A local average in the hard-core lattice gas on the square-kagome lattice with two types of bond

The infinite square-kagome lattice has sites A to F in each cell (x,y). With a bare letter meaning cell 0, the bonds of type 1 are the translates of A–C, A–F(0,−1), B–C(1,0), B–F(0,−1), C–D, C–E(−1,0), D–F and E–F; those of type 2 are the translates of A–B, A–D, B–E and D–E. Each site holds n = 0 or 1 particles. The Boltzmann weight has a factor (1 − nᵢnⱼ) for each bond of type 1, (3/2)^(nᵢnⱼ) for each bond of type 2 and (1/2)^nᵢ for each site. Bound ⟨nᵢ⟩ on site C, averaged over the lattice's symmetries, in any periodic Gibbs state.

Bounds are rounded outwards (lower ones down, upper ones up), and the gaps between them come from the printed numbers.

Averaging over lattice symmetries keeps a state Gibbs. In a Gibbs state any finite set of free sites has Boltzmann probabilities given its boundary (the Dobrushin–Lanford–Ruelle equations), but the boundary's distribution is unknown. So any quantity's average lies between its least and greatest conditional mean, and terms that average to zero by symmetry may be added to it first. The tables give these conditional means, with one boundary state for each distinct row of means, and in each ⟨X⟩ is the wanted average. Boundary states that break an exclusion, or leave the free sites no allowed state, cannot occur and are left out.

Let site 0 = C be free, with the boundary 1 = A, 2 = B(−1,0), 3 = D, 4 = E(−1,0). Take X = n₀.
boundary | odds 0:1 | X
0000 | 2:1 | 1/3
0001 | 1:0 | 0
X is least at 0001, so ⟨X⟩ ≥ 0. X is greatest at 0000, so ⟨X⟩ ≤ 1/3.

Let sites 0 = A and 1 = C be free, with the boundary 2 = F(0,−1), 3 = B, 4 = D, 5 = B(−1,0), 6 = E(−1,0). Take X = n₁, Y = n₂, V = n₀ and W = n₄. By symmetry ⟨X⟩ = ⟨Y⟩ and ⟨V⟩ = ⟨W⟩.
boundary | odds 00:01:10 | X | Y | V | W | X + (3/16)(X − Y) − (4/11)(V − W)
00000 | 2:1:1 | 1/4 | 0 | 1/4 | 0 | 0.206
00001 | 2:0:1 | 0 | 0 | 1/3 | 0 | −0.121
00100 | 4:0:3 | 0 | 0 | 3/7 | 1 | 0.208
01000 | 4:2:3 | 2/9 | 0 | 1/3 | 0 | 0.143
01001 | 4:0:3 | 0 | 0 | 3/7 | 0 | −0.156
01100 | 8:0:9 | 0 | 0 | 9/17 | 1 | 0.171
10000 | 2:1:0 | 1/3 | 1 | 0 | 0 | 5/24
10001 | 1:0:0 | 0 | 1 | 0 | 0 | −0.188
10100 | 1:0:0 | 0 | 1 | 0 | 1 | 0.176
X is least at 00001, 00100 and four other rows, so ⟨X⟩ ≥ 0. X + (3/16)(X − Y) − (4/11)(V − W) is greatest at 10000, so ⟨X⟩ ≤ 5/24.

Using every such identity gives a linear program for the boundary states' probabilities. Each row below adds one set of free sites, which replaces any that it contains. Gaps are relative to |⟨nᵢ⟩|, which is 0.0801 at the last row's midpoint.
region added | unknowns | ⟨nᵢ⟩ ≥ | ⟨nᵢ⟩ ≤ | gap | time
each single site | 13 | 0.000 | 0.220 | 275% | 0.02 s
A, C | 24 | 0.061 | 0.100 | 49% | 0.02 s
A, B | 36 | 0.068 | 0.098 | 37% | 0.03 s
A, B, D | 37 | 0.068 | 0.098 | 37% | 0.03 s
F(0,−1), A, C | 49 | 0.068 | 0.098 | 37% | 0.03 s
A, B, D, E | 42 | 0.068 | 0.098 | 37% | 0.02 s
A, B, C, D, E | 56 | 0.071 | 0.084 | 16% | 0.04 s
A, B, C, D, E, C(1,0) | 60 | 0.073 | 0.084 | 14% | 0.03 s
F(0,−1), A, B, C, D, E, C(1,0) | 72 | 0.0740 | 0.0833 | 12% | 0.04 s
A, B, D, E, A(1,0), B(1,0), C(1,0), D(1,0) | 152 | 0.0775 | 0.0827 | 6.5% | 0.3 s

In row 10, the range is [0.0571, 0.3334] from one region and its own symmetries alone, [0.0765, 0.0854] with identities between single sites and [0.0775, 0.0827] with those between pairs. With the weight (3/2)^(nᵢnⱼ) changed to w^(nᵢnⱼ), row 10 gives [0.0985, 0.1031] at w = 8/7, [0.0921, 0.0969] at w = 5/4, [0.0509, 0.0561] at w = 2 and [0.0170, 0.0203] at w = 3.